A two-electron GaSb quantum dot in a magnetic field

Two electrons move in a continuous plane with ħω₀ = 10 meV of parabolic confinement and a perpendicular field of 4 T. GaSb is modelled by one band with m* = 0.041, dielectric constant 15.7 and |g*| = 9, taking 1 hartree = 27211.4 meV and μ_B = 0.057884 meV/T as exact. Is the ground state a singlet or a triplet?

Bounds on ε, on energies and on the fields at which levels change order are rounded outwards (lower ones down, upper ones up). Percentages come from the printed bounds.

In meV, ½ħω_c = 0.057884 × 4/0.041 = 5.647220, ħω = √(10² + 5.647220²) = 11.48438, and the effective hartree is 27211.4 × 0.041/15.7² = 4.526218. So the relative motion is p² + r²/4 + λ/r with λ = √(4.526218/11.48438) = 0.6277894. If λ/r raises its lowest level of angular momentum m by ε, the energy is 11.48438(2 + m + ε) − 5.647220m, less 9 × 0.057884 × 4 = 2.08382 for the triplets of odd m. Only m ≥ 0 can win.

In the free state, Bazley gives ε ≥ min(λ/⟨r⟩, 2), and first order ε ≤ λ⟨r⟩/(2m + 1). The tangent 1/r ≥ 3/2a − r²/2a³ leaves an oscillator.
m | ⟨r⟩ | Bazley | a | tangent | first order
0 | √(π/2) | 0.500 | 1.6 | 0.5886 + 1(√0.6935 − 1), so 0.421 | 0.787
1 | (3/2)√(π/2) | 0.333 | 2.1 | 0.4484 + 2(√0.8644 − 1), so 0.307 | 0.394
2 | (15/8)√(π/2) | 0.267 | 2.5 | 0.3767 + 3(√0.9196 − 1), so 0.253 | 0.296

Now let f be that state times n powers of r. Rayleigh–Ritz gives upper bounds, and the inner projection λ/r ≥ λ|g⟩⟨g|r|g⟩⁻¹⟨g|, on the functions g = (free Hamiltonian − energy)f, gives lower ones.
m | at λ = 0 | simple bounds | n = 8
0 | 22.969 | [28.710, 32.007] | [30.72557, 30.72558]
1 | 26.722 | [30.546, 31.247] | [31.09946, 31.09947]
2 | 34.643 | [37.709, 38.043] | [37.98246, 37.98247]
The tangent at a = 2.9 puts m = 3 above 40.927 even with the Zeeman term, and rises by about 5.5 for each further m. So the ground state is the m = 0 singlet, with the m = 1 triplet 0.37388 to 0.37390 meV higher. Of the listed m, the simple bounds would leave m = 0 and 1 open.

The first five m have these energies at other fields, where a higher m may lie lower.
B (T) | ħω | λ | m = 0 | m = 1 | m = 2 | m = 3 | m = 4
0 | √(100 + 0²) = 10.00 | 0.6728 | [27.170, 27.171] | [34.075, 34.076] | [43.112, 43.113] | [52.610, 52.611] | [62.290, 62.291]
1 | √(100 + 1.4118²) = 10.099 | 0.6695 | [27.408, 27.409] | [32.461, 32.462] | [40.701, 40.702] | [48.362, 48.363] | [57.250, 57.251]
2 | √(100 + 2.824²) = 10.39 | 0.6600 | [28.110, 28.111] | [31.464, 31.465] | [39.090, 39.091] | [45.103, 45.104] | [53.387, 53.388]
6 | √(100 + 8.4708²) = 13.106 | 0.5877 | [34.568, 34.569] | [32.405, 32.406] | [39.051, 39.052] | [39.981, 39.982] | [47.374, 47.375]
8 | √(100 + 11.294²) = 15.085 | 0.5478 | [39.215, 39.216] | [34.830, 34.831] | [41.586, 41.587] | [40.586, 40.587] | [48.150, 48.151]
12 | √(100 + 16.94²) = 19.67 | 0.4797 | [49.832, 49.833] | [41.596, 41.597] | [49.193, 49.194] | [44.958, 44.959] | [53.489, 53.490]

These selected pairs of levels provably change order:
m | n | between (T) | width/upper end | time
0 and 1 | 2 | 4.257 and 4.316 | 1.4% | 0.33 s
0 and 1 | 3 | 4.2754 and 4.2789 | 0.082% | 0.33 s
0 and 1 | 4 | 4.27631 and 4.27659 | 0.0065% | 0.30 s
0 and 1 | 6 | 4.27637 and 4.27638 | 0.00023% | 0.28 s
1 and 3 | 8 | 24.21702 and 24.21703 | 4.1×10⁻⁵% | 0.30 s